A moment hierarchy for spins 1/2 on a 20-site fragment of the face-centred cubic lattice

All 20 sites have spin s = 1/2. H = Σ J Sᵢ·Sⱼ over 29 bonds:
J = 1 on 1–2, 1–3, 2–4, 3–5, 4–6, 4–7, 5–8, 5–9, 6–12, 7–10, 7–11, 7–13, 8–10, 8–11, 8–14, 9–15, 10–11, 10–13, 10–14, 11–13, 11–14, 12–16, 13–16, 14–17, 15–17, 16–18, 17–19, 18–20, 19–20
It has 1,048,576 states and 8 site symmetries. Enclose its ground-state energy E₀.

Bounds are rounded outwards (lower ones down, upper ones up). Gaps and percentages come from the printed bounds.

Luttinger–Tisza. As a matrix, J + diag(μ) ⪰ 0 for μ = 2 on {1,2,3,10,11,18,19,20}, 2.89 on {4,5,16,17}, 1.89 on {6,9,12,15} and 2.32 on {7,8,13,14}. Then H + ½Σ μSᵢ² is a sum of squares, and E₀ ≥ −½Σ μ s(s+1) = −½(8×2×0.75 + 4×2.89×0.75 + 4×1.89×0.75 + 4×2.32×0.75) ≥ −16.6500. With s² instead, unentangled states have ⟨H⟩ ≥ −5.5500.

Or split H into solvable pieces and their symmetry images, and add up the minima. S(A) sums the spins on the sites A:
  (1/4) S(10,11)·S(7,8,13,14) ≥ −(1/4)×1×(2 + 1) = −3/4
  S₄·S(2,6,7) ≥ −(1/2)×(3/2 + 1) = −5/4; likewise S₅·S(3,8,9), S₁₆·S(12,13,18) and S₁₇·S(14,15,19)
  (1/4) S(7,10,11,13)² ≥ 0; likewise S(8,10,11,14)²
  S₁·S(2,3) ≥ −(1/2)×(1 + 1) = −1; likewise S₂₀·S(18,19)
  (1/8) S(7,10,13)² ≥ (1/8)×(1/2)×(3/2) = 3/32; likewise S(7,11,13)², S(8,10,14)² and S(8,11,14)²
  S₆·S₁₂ ≥ −(1/2)×(1/2 + 1) = −3/4; likewise S₉·S₁₅
Pairs in several pieces get their full J: 1/2 + 2×1/4 = 1 on 7–10, 7–13; 2×1/2 = 1 on 10–11 (and pairs equivalent by symmetry). Subtract the squares' s(s+1) terms, (7/2)×(3/4) = 21/8. So E₀ ≥ −3/4 − 4×5/4 − 2×1 + 4×3/32 − 2×3/4 − 21/8 = −23/2. Luttinger–Tisza's optimum would make S₄·S(2,6,7) ≈ −2.16, below its minimum.

Singlets on 1–2, 3–5, 4–6, 7–13, 8–14, 9–15, 10–11, 12–16, 17–19, 18–20 give E₀ ≤ −10×0.75 = −7.5.

Matrix-product states of spin 0 keeping 10, 30, 100 and 252 multiplets (2 s) certify E₀ ≤ −9.4418, −9.4731, −9.4739 and −9.4739. From below, minimize ⟨H⟩ over moments that obey ⟨O†O⟩ ≥ 0 for O in a growing span of operators, and two commutator conditions that any ground state meets. Quadratics are Sᵢ·Sⱼ, Sᵢ×Sⱼ and the symmetric traceless tensors SᵢᵃSⱼᵇ. Gaps are relative to the best trial energy, −9.4739:
  the identity and the 20 spins, which is Luttinger–Tisza with the best μ (51 moments, <0.1 s): E₀ ≥ −16.6352, gap 76%
  + quadratics on the 29 bonds (268 moments, 0.2 s): E₀ ≥ −10.0742, gap 6.3%
  + quadratics on 67 pairs within distance 2 (1047 moments, 1 s): E₀ ≥ −9.9038, gap 4.5%
  + quadratics on all 190 pairs (3129 moments, 18 s): E₀ ≥ −9.6818, gap 2.2%
  + ⟨[H, Sᵢ·Sⱼ×Sₖ]⟩ = 0 (3129 moments, 20 s): E₀ ≥ −9.6539, gap 1.9%
  + ⟨[O†, [H, O]]⟩ ≥ 0 (3129 moments, 46 s): E₀ ≥ −9.6255, gap 1.6%
  + Sᵢ(Sⱼ·Sₖ) and Sᵢ·Sⱼ×Sₖ on connected sites (4919 moments, 95 s): E₀ ≥ −9.5143, gap 0.43%
So −0.47572 ≤ E₀/20 ≤ −0.47369. Entanglement gains at least −5.55 + 9.4739 = 3.9239, and the enclosure's width, 0.0404, is 1.0% of that.

The quadratics gain 6.9534 in reaching −9.6818. That bound falls to −9.8061 (2% of the gain lost) without Sᵢ·Sⱼ, falls to −9.7904 (2% of the gain lost) without Sᵢ×Sⱼ and falls to −9.6973 (under 1% of the gain lost) without the tensors.

Uncertified mean ⟨Sᵢ·Sⱼ⟩ in the last relaxation (trial state in brackets), for 40 of the 190 pairs:
  distance 1: −0.462 (−0.459) on 4 pairs like 1–2, −0.417 (−0.420) on 4 pairs like 2–4, −0.271 (−0.256) on 4 pairs like 4–6, −0.398 (−0.403) on 4 pairs like 4–7, −0.602 (−0.614) on 2 pairs like 6–12, −0.300 (−0.300) on 8 pairs like 7–10, 0.026 (0.027) on 2 pairs like 7–13
  distance 2: 0.183 (0.183) on 4 pairs like 1–4
  distance 3: −0.088 (−0.082) on 4 pairs like 1–6
  distance 4: 0.086 (0.087) on 4 pairs like 1–10
The pieces' gap of 21% arises as the trial state's unrounded correlations give 0.25 S(10,11)·S(7,8,13,14) ≈ −0.60 against −0.75, S₄·S(2,6,7) ≈ −1.08 against −1.25, 0.25 S(7,10,11,13)² ≈ 0.29 against 0, S₁·S(2,3) ≈ −0.92 against −1, 0.125 S(7,10,13)² ≈ 0.14 against 3/32 and S₆·S₁₂ ≈ −0.61 against −0.75.

With ⟨H⟩ at most the trial energy, quadratics and commutators certify that in any ground state ⟨Sᵢ·Sⱼ⟩, averaged over the 2 pairs like 7–13, is in [−0.338, 0.172], which leaves its sign open. Likewise S(S+1) ≤ 2, so the total spin is at most 1.